Bounds on the spin states of a ligand-bridged chain of three spin-1/2 ions

The cluster has five orbitals and seven electrons, with model parameters in eV:
- ions A, B and C: orbital d₁ at ε = 1; U = 4
- ligands L and M: orbital p at ε = 0; no interaction
Each atom has Σ εᵢnᵢ + U Σ nᵢ↑nᵢ↓. The hopping −t Σσ (c†ᵢσ cⱼσ + h.c.) has t = 1.2 for A(d₁)–L(p), B(d₁)–L(p), B(d₁)–M(p) and C(d₁)–M(p).

E(S) is this finite model's lowest energy with total spin S, measured from 3 eV, the rounded minimum without hopping. Which spin is lowest, and how much of the Hilbert space does a proof need?

Bounds are rounded outwards (lower ones down, upper ones up, after a tiny safety margin that can shift even round values). Differences and percentages come from the printed numbers.

Write n(s) for an atom with n electrons and spin s. The atomic multiplets used below are
- A, B and C: 0(0) at 0; 1(1/2) at 1; 2(0) at 6
- L and M: 0 for any filling

Sort the states of spin S into classes by the multiplet on each atom, merging classes that differ by a symmetry of the bond pattern. If a state's parts have lengths xₖ, then ⟨H⟩ ≥ Σ fₖxₖ² − 2Σ τₖₗxₖxₗ, where fₖ is class k's atomic energy and τₖₗ, for l < k, is the norm of the hopping between two classes. So this comparison matrix's lowest eigenvalue bounds E(S) from below. The matrix has 16 classes for S = 1/2 and six classes for S = 3/2.

class | A L B M C | f | τ to earlier rows, S = 1/2 | τ to earlier rows, S = 3/2 | x² at the bound, S = 1/2 | true weight
1 | 1(1/2) 2(0) 1(1/2) 2(0) 1(1/2) | 0 | – | – | 0.740 | 0.764
2 | 1(1/2) 2(0) 2(0) 2(0) 0(0) | 4 | – | no such state | 0.011 | 0.009
3 | 2(0) 2(0) 0(0) 2(0) 1(1/2) | 4 | – | no such state | 0.018 | 0.014
4 | 2(0) 2(0) 1(1/2) 2(0) 0(0) | 4 | – | no such state | 0.0009 | 0.0004
5 | 1(1/2) 2(0) 2(0) 1(1/2) 1(1/2) | 5 | 1.70 to 1, 1.70 to 2 | 1.70 to 1 | 0.093 | 0.089
6 | 2(0) 1(1/2) 1(1/2) 2(0) 1(1/2) | 5 | 1.70 to 1, 1.70 to 3 | 1.70 to 1 | 0.108 | 0.102
7 | 2(0) 2(0) 1(1/2) 1(1/2) 1(1/2) | 5 | 1.70 to 3, 1.70 to 4 | – | 0.005 | 0.003
8 | 2(0) 1(1/2) 2(0) 2(0) 0(0) | 9 | 1.20 to 2, 1.20 to 4 | no such state | 0.0009 | 0.0006
9 | 2(0) 2(0) 0(0) 1(1/2) 2(0) | 9 | 1.20 to 3 | no such state | 0.0009 | 0.0007
10 | 2(0) 2(0) 2(0) 1(1/2) 0(0) | 9 | 1.20 to 4 | no such state | 0.00002 | 0.00001
11 | 2(0) 0(0) 2(0) 2(0) 1(1/2) | 10 | 1.70 to 5, 1.70 to 6 | no such state | 0.010 | 0.008
12 | 2(0) 1(1/2) 1(1/2) 1(1/2) 2(0) | 10 | 1.70 to 6, 2.08 to 9 | 1.70 to 6 | 0.004 | 0.003
13 | 2(0) 1(1/2) 2(0) 1(1/2) 1(1/2) | 10 | 1.20 to 5, 1.20 to 6, 1.20 to 7, 1.70 to 8 | 1.20 to 5, 1.20 to 6, 1.20 to 7 | 0.007 | 0.006
14 | 2(0) 2(0) 1(1/2) 0(0) 2(0) | 10 | 1.70 to 7, 1.20 to 9 | no such state | 0.0003 | 0.0001
15 | 2(0) 2(0) 2(0) 0(0) 1(1/2) | 10 | 1.70 to 7, 1.20 to 10 | no such state | 0.0001 | 0.00007
16 | 2(0) 1(1/2) 2(0) 0(0) 2(0) | 15 | 1.20 to 11, 2.08 to 12, 1.70 to 13, 1.20 to 14 | no such state | 0.0006 | 0.0005

With their entries unrounded, the matrices' lowest eigenvalues are at least −1.251 and −1.025. Next, keep all states below a cut in f. Alone they give an upper bound. Keeping their coupling to the rest, whose own block is replaced by floors from its comparison matrix, gives a lower bound. For S = 1/2 the cuts keep 2, 20 and 26 of 40 states. The last row is a verified diagonalization, and the others took 0.09 s in all.

method | E(1/2) | E(3/2)
classes by charge alone | ≥ −1.251 | ≥ −1.025
classes by multiplet | ≥ −1.251 | ≥ −1.025
cut at 1 eV | [−1.251, 0.001] | [−1.025, 0.001]
cut at 6 eV | [−1.251, −1.034] | [−1.025, −0.965]
cut at 10 eV | [−1.218, −1.036] | [−1.025, −0.965]
all states | [−1.1963, −1.1962] | [−1.0243, −1.0242]

For S = 1/2 the multiplet bound misses the last row's upper end by 0.0548 eV, or 4.6% of |E(1/2)|, which measures the gain from hopping. Making the true state's couplings between classes all negative changes nothing, so the slack comes from its parts not attaining the norms and floors. The ground state is a doublet, and the quartet is 171.9 to 172.1 meV higher. Given its upper bound, the rows down to classes by charge alone already exclude the other spin shown.

With every hopping scaled, the bound by multiplet and a numerical eigenvector give these brackets.

factor | E(1/2) | E(3/2) | width/|E(1/2)|
0.25 | [−0.07251, −0.07222] | [−0.07137, −0.07136] | 0.40%
0.5 | [−0.2958, −0.2914] | [−0.27839, −0.27838] | 1.5%
1.5 | [−2.905, −2.720] | [−2.07684, −2.07683] | 6.8%
2 | [−5.059, −4.709] | [−3.31632, −3.31631] | 7.4%